Conserved strings in the cluster model in a field on the complete bipartite graph of 2 + 3 sites

Each site has a spin ½ with Pauli matrices X, Y, Z, and a string is a product of these. Find the lowest eigenvalue E₀, and the next, of
  (a) H = −3X₁Z₃Z₄Z₅ − 3X₂Z₃Z₄Z₅ − 3Z₁Z₂X₃ − 3Z₁Z₂X₄ − 3Z₁Z₂X₅ − X₁ − X₂ − X₃ − X₄ − X₅
  (b) H = −X₁Z₃Z₄Z₅ − X₂Z₃Z₄Z₅ − Z₁Z₂X₃ − Z₁Z₂X₄ − Z₁Z₂X₅ − 2X₁ − 2X₂ − 2X₃ − 2X₄ − 2X₅

Lower bounds are rounded down. Percentages come from the rounded numbers as printed.

(a) A sum Σ aP of mutually anticommuting strings squares to Σ a², so it is at least −√(Σ a²). Splitting the terms into such groups,
  −X₁ − 3Z₁Z₂X₃ ≥ −√(1 + 9) = −√10
  −X₂ − 3Z₁Z₂X₄ ≥ −√(1 + 9) = −√10
  −X₄ − 3X₂Z₃Z₄Z₅ ≥ −√(1 + 9) = −√10
  −X₅ − 3X₁Z₃Z₄Z₅ ≥ −√(1 + 9) = −√10
  −X₃ − 3Z₁Z₂X₅ ≥ −4 (term by term)
and E₀ ≥ −4 − 4√10 ≥ −16.6492.

The independent strings q₁ = X₁X₂, q₂ = X₃X₄ and q₃ = X₃X₅ commute with each other and with every term, so each can be set to ±1. Since X₂Z₃Z₄Z₅ = q₁·X₁Z₃Z₄Z₅, Z₁Z₂X₄ = q₂·Z₁Z₂X₃, Z₁Z₂X₅ = q₃·Z₁Z₂X₃, X₂ = q₁·X₁, X₄ = q₂·X₃, X₅ = q₃·X₃,
  H = (−3 − 3q₁)X₁Z₃Z₄Z₅ + (−1 − q₂ − q₃)X₃ + (−3 − 3q₂ − 3q₃)Z₁Z₂X₃ + (−1 − q₁)X₁.
Here X₁Z₃Z₄Z₅ and X₃ anticommute, and Z₁Z₂X₃ and X₁ anticommute, while the two groups commute. In a sector both groups and their product are traceless, so each gives a square root with either sign.

Each row is a sector. Its lowest level is the constant, if any, minus the length of each vector of coefficients.
q₁ q₂ q₃ | coefficients of X₁Z₃Z₄Z₅, X₃ | coefficients of Z₁Z₂X₃, X₁ | lowest level
+ + + | (−6, −3) | (−9, −2) | −3√5 − √85 ≈ −15.928
+ + − | (−6, −1) | (−3, −2) | −√13 − √37 ≈ −9.688
+ − + | (−6, −1) | (−3, −2) | −√13 − √37 ≈ −9.688
+ − − | (−6, 1) | (3, −2) | −√13 − √37 ≈ −9.688
− + + | (0, −3) | (−9, 0) | −12
− + − | (0, −1) | (−3, 0) | −4
− − + | (0, −1) | (−3, 0) | −4
− − − | (0, 1) | (3, 0) | −4

Each choice of the q's and of the roots' signs holds one state. So E₀ = −3√5 − √85 ≈ −15.9277, with one state. The next level is −12, and the gap is −12 + 3√5 + √85 ≈ 3.9277. The first bound was 4.5% too low.

(b) Grouping the terms,
  −2X₁ − Z₁Z₂X₃ ≥ −√(4 + 1) = −√5
  −2X₂ − Z₁Z₂X₄ ≥ −√(4 + 1) = −√5
  −2X₃ − X₁Z₃Z₄Z₅ ≥ −√(4 + 1) = −√5
  −2X₄ − X₂Z₃Z₄Z₅ ≥ −√(4 + 1) = −√5
  −2X₅ − Z₁Z₂X₅ ≥ −3 (term by term)
and E₀ ≥ −3 − 4√5 ≥ −11.9443.

As before,
  H = (−1 − q₁)X₁Z₃Z₄Z₅ + (−2 − 2q₂ − 2q₃)X₃ + (−1 − q₂ − q₃)Z₁Z₂X₃ + (−2 − 2q₁)X₁.

q₁ q₂ q₃ | coefficients of X₁Z₃Z₄Z₅, X₃ | coefficients of Z₁Z₂X₃, X₁ | lowest level
+ + + | (−2, −6) | (−3, −4) | −5 − 2√10 ≈ −11.325
+ + − | (−2, −2) | (−1, −4) | −2√2 − √17 ≈ −6.952
+ − + | (−2, −2) | (−1, −4) | −2√2 − √17 ≈ −6.952
+ − − | (−2, 2) | (1, −4) | −2√2 − √17 ≈ −6.952
− + + | (0, −6) | (−3, 0) | −9
− + − | (0, −2) | (−1, 0) | −3
− − + | (0, −2) | (−1, 0) | −3
− − − | (0, 2) | (1, 0) | −3

Each choice of the q's and of the roots' signs holds one state. So E₀ = −5 − 2√10 ≈ −11.3246, with one state. The next level is −9, and the gap is −4 + 2√10 ≈ 2.3246. The first bound was 5.5% too low.